Moment hierarchy for the spin-1 Heisenberg model on the stacked deltoidal trihexagonal lattice, J = (1, 1, −0.6, 0.5, −0.5)

Spins 1 sit on the infinite stacked deltoidal trihexagonal lattice (identical layers directly above each other). Its 3D cell has six sites (A, B1 to B3, C1, C2), and B1(−1,1,0) is B1 shifted by (−1,1,0) cells. Each cell's 18 bonds form five symmetry classes:
class 1, J₁ = 1: A–B1, A–B1(−1,1,0), A–B2, A–B2(−1,0,0), A–B3, A–B3(0,1,0) (in a layer, making sheets)
class 2, J₂ = 1: B1–C1, B1–C2, B2–C1(0,1,0), B2–C2, B3–C1, B3–C2(−1,0,0) (in a layer, making sheets)
class 3, J₃ = −0.6: B1–B1(0,0,1), B2–B2(0,0,1), B3–B3(0,0,1) (between layers, making chains)
class 4, J₄ = 0.5: A–A(0,0,1) (between layers, making chains)
class 5, J₅ = −0.5: C1–C1(0,0,1), C2–C2(0,0,1) (between layers, making chains)
H = Σ J Sᵢ·Sⱼ counts each bond once, with ħ = 1. Bound the ground-state energy per site, e.

Bounds and proved ranges are rounded outwards (lower ends down, upper ends up). Gaps and percentages come from the printed numbers.

Let c₁, c₂, c₃, c₄, c₅ be the means of ⟨S·S⟩ over each class. Then e = c₁ + c₂ − 0.3 c₃ + (1/12)c₄ − (1/6)c₅. Adding angular momenta shows −c₃ ≥ −1 on a bond, −c₅ ≥ −1 on a bond, 3c₂ ≥ −4 on a three-arm star (C1, B1, B3, B2(0,−1,0)), 2c₁ + 2c₂ ≥ −5 on a four-arm star (B1, A, C1, C2, A(1,−1,0)) and 6c₁ + 2c₄ ≥ −9 on an eight-arm star. Multiplying by 0.3, 1/6, 1/12, 0.375 and 1/24 and summing gives e ≥ −3.0500.

Any state bounds e from above. These repeat a unit along the given cell vectors, perhaps with commuting or disjoint gates on top, so that interval arithmetic can evaluate them on the infinite lattice.
optimized unit | repeated by | e ≤
six unentangled spins | (1,0,0) (0,1,0) (0,0,1) | −2.3833
six spins with 18 commuting gates exp(−iθSᶻSᶻ), one a bond, in local axes | (1,0,0) (0,1,0) (0,0,1) | −2.6023
one 10-site and one 8-site cluster | (2,−1,0) (1,1,0) (0,0,1) | −2.5368
one 10-site and one 8-site cluster joined by six 3-site gates | (2,−1,0) (1,1,0) (0,0,1) | −2.5980

The matrix ⟨P†Q⟩ over any list of operators is positive semidefinite in every state. A ground state averaged over symmetries keeps its energy, so entries can be equated under translations and 24 point operations, and many vanish or coincide by spin symmetries and time reversal. Optimizing over the remaining entries, or moments, is a semidefinite program, whose dual certificate is verified in interval arithmetic. Lists are centred on A, B1 and C1, with 1 included, and reach is the sum of an operator's sites' distances from the centre, in bonds. For example, with A, B1, A(0,0,1) as sites 0 to 2, the matrix's real part, summed over components, includes
P \ Q | S₀ | S₁ | S₂ | iS₀×S₁ | iS₀×S₂
S₀ | 2 | c₁ | c₄ | −c₁ | −c₄
S₁ | c₁ | 2 | ⟨S₁·S₂⟩ | c₁ | 0
S₂ | c₄ | ⟨S₁·S₂⟩ | 2 | 0 | c₄
iS₀×S₁ | −c₁ | c₁ | 0 | 4 − c₁ − ⟨(S₀·S₁)²⟩ | 2⟨S₁·S₂⟩ − Re⟨(S₀·S₁)(S₀·S₂)⟩
iS₀×S₂ | −c₄ | 0 | c₄ | 2⟨S₁·S₂⟩ − Re⟨(S₀·S₁)(S₀·S₂)⟩ | 4 − c₄ − ⟨(S₀·S₂)²⟩

rung | operators added (how many at each centre) | moments | e ≥ | relative gap to −2.6023 | uncertified c₁, c₂, c₃, c₄, c₅ | seconds
1 | Sᵢ to reach 1 (9+7+6) | 16 | −4.7667 | 83% | −2.00, −2.00, 2.00, 2.00, 2.00 | <0.1
2 | Sᵢ to reach 2 (35+27+20) | 60 | −4.7667 | 83% | −2.00, −2.00, 2.00, 2.00, 2.00 | <0.1
3 | Sᵢ·Sⱼ on bonds to reach 1 (8+6+5) | 79 | −4.7667 | 83% | −2.00, −2.00, 2.00, 2.00, 2.00 | <0.1
4 | Sᵢ×Sⱼ on bonds to reach 3 (52+38+28) | 325 | −2.7736 | 6.6% | −1.16, −1.25, 0.92, 0.79, 0.93 | 0.2
5 | rank-2 SᵢSⱼ on bonds to reach 1 (8+6+5) | 325 | −2.7736 | 6.6% | −1.16, −1.25, 0.92, 0.79, 0.93 | 0.2
6 | products of spins two steps apart to reach 2 (162+105+72) | 1228 | −2.7018 | 3.8% | −1.13, −1.22, 0.90, 0.80, 0.92 | 2
7 | three-spin products to reach 2 (112+60+40) | 1387 | −2.6965 | 3.6% | −1.12, −1.22, 0.89, 0.80, 0.92 | 3
8 | Sᵢ to reach 4 (213+165+114); Sᵢ·Sⱼ on bonds to reach 3 (52+38+28); rank-2 SᵢSⱼ on bonds to reach 3 (52+38+28) | 3660 | −2.6681 | 2.5% | −1.12, −1.20, 0.88, 0.79, 0.91 | 21
Rank 2 is the symmetric traceless part of the tensor product, and pairs two steps apart get all three products. Three-spin products live on connected triples, as Sᵢ(Sⱼ·Sₖ) and Sᵢ·(Sⱼ×Sₖ). The levels of a bond require −c₃ ≥ −1, but rungs 1, 2 and 3 have −2.00, −2.00 and −2.00. Rung 4 has −0.92.

Starting from rung 7's −2.6965, each group of operators is either dropped or extended by one shell, and the extensions' gains were used to choose rung 8:
operators | e ≥ if dropped | next reach (how many) | moments | e ≥ if extended
Sᵢ | −2.7585 | 3 (97+73+52) | 1941 | −2.6769
Sᵢ·Sⱼ on bonds | −2.7038 | 3 (52+38+28) | 1690 | −2.6962
Sᵢ×Sⱼ on bonds | −2.7531 | 5 (174+130+90) | 3169 | −2.6781
rank-2 SᵢSⱼ on bonds | −2.6965 | 3 (52+38+28) | 1690 | −2.6965
products of spins two steps apart | −2.7351 | not run | – | –
three-spin products | −2.7018 | not run | – | –
Dropping Sᵢ costs most, 0.062 or 66% of that rung's gap. Of the extensions that were run, that of Sᵢ gains most, 0.0196 or 21% of that rung's gap.

Rung 8 raises the −3.0500 worked out above to −2.6681, with a separate certificate that isn't printed. So −2.6681 ≤ e ≤ −2.6023, which is 0.2190 to 0.2848 below the unentangled state's −2.3833. Minimizing and maximizing a mean under rung 7 and e ≤ −2.6023 bounds it too.
symmetry-averaged mean | rung 8, uncertified | best trial state | proved range
c₁ | −1.121 | −1.098 | −1.153 to −0.952
c₂ | −1.198 | −1.152 | −1.280 to −1.067
c₃ | 0.879 | 0.909 | not run
c₄ | 0.794 | 0.884 | not run
c₅ | 0.908 | 0.922 | ≥ 0.506
S·S on A–C1 (2 steps) | 0.930 | not run | 0.659 to 0.997
S·S on A–B1(0,0,1) (2 steps) | −0.840 | not run | −1.048 to −0.237 (valid, but the solve stopped short)
S·S on A–C1(0,0,1) (3 steps) | 0.864 | not run | ≥ 0.309 (valid, but the solve stopped short)
S·S on A–B1(0,0,2) (3 steps) | −0.860 | not run | not run
S·S on A–C1(0,0,2) (4 steps) | 0.875 | not run | not run

At other values of the spin S, rung 7 and a state with commuting gates, its repeating unit and angles chosen afresh for each row, give these bounds, beside the rung's uncertified means, all divided by S²:
S | e/S² ≥ | e/S² ≤ | relative gap | c₁ | c₂ | c₃ | c₄ | c₅ | S·S on A–C1
1/2 | −3.0593 | −2.8472 | 7.4% | −1.26 | −1.48 | 0.77 | 0.57 | 0.83 | 0.87
3/2 | −2.5854 | −2.5265 | 2.3% | −1.08 | −1.14 | 0.93 | 0.88 | 0.95 | 0.96
2 | −2.5323 | −2.4897 | 1.7% | −1.06 | −1.10 | 0.95 | 0.91 | 0.96 | 0.97
5/2 | −2.5012 | −2.4679 | 1.3% | −1.05 | −1.08 | 0.96 | 0.93 | 0.97 | 0.98
3 | −2.4808 | −2.4535 | 1.1% | −1.04 | −1.07 | 0.97 | 0.94 | 0.97 | 0.98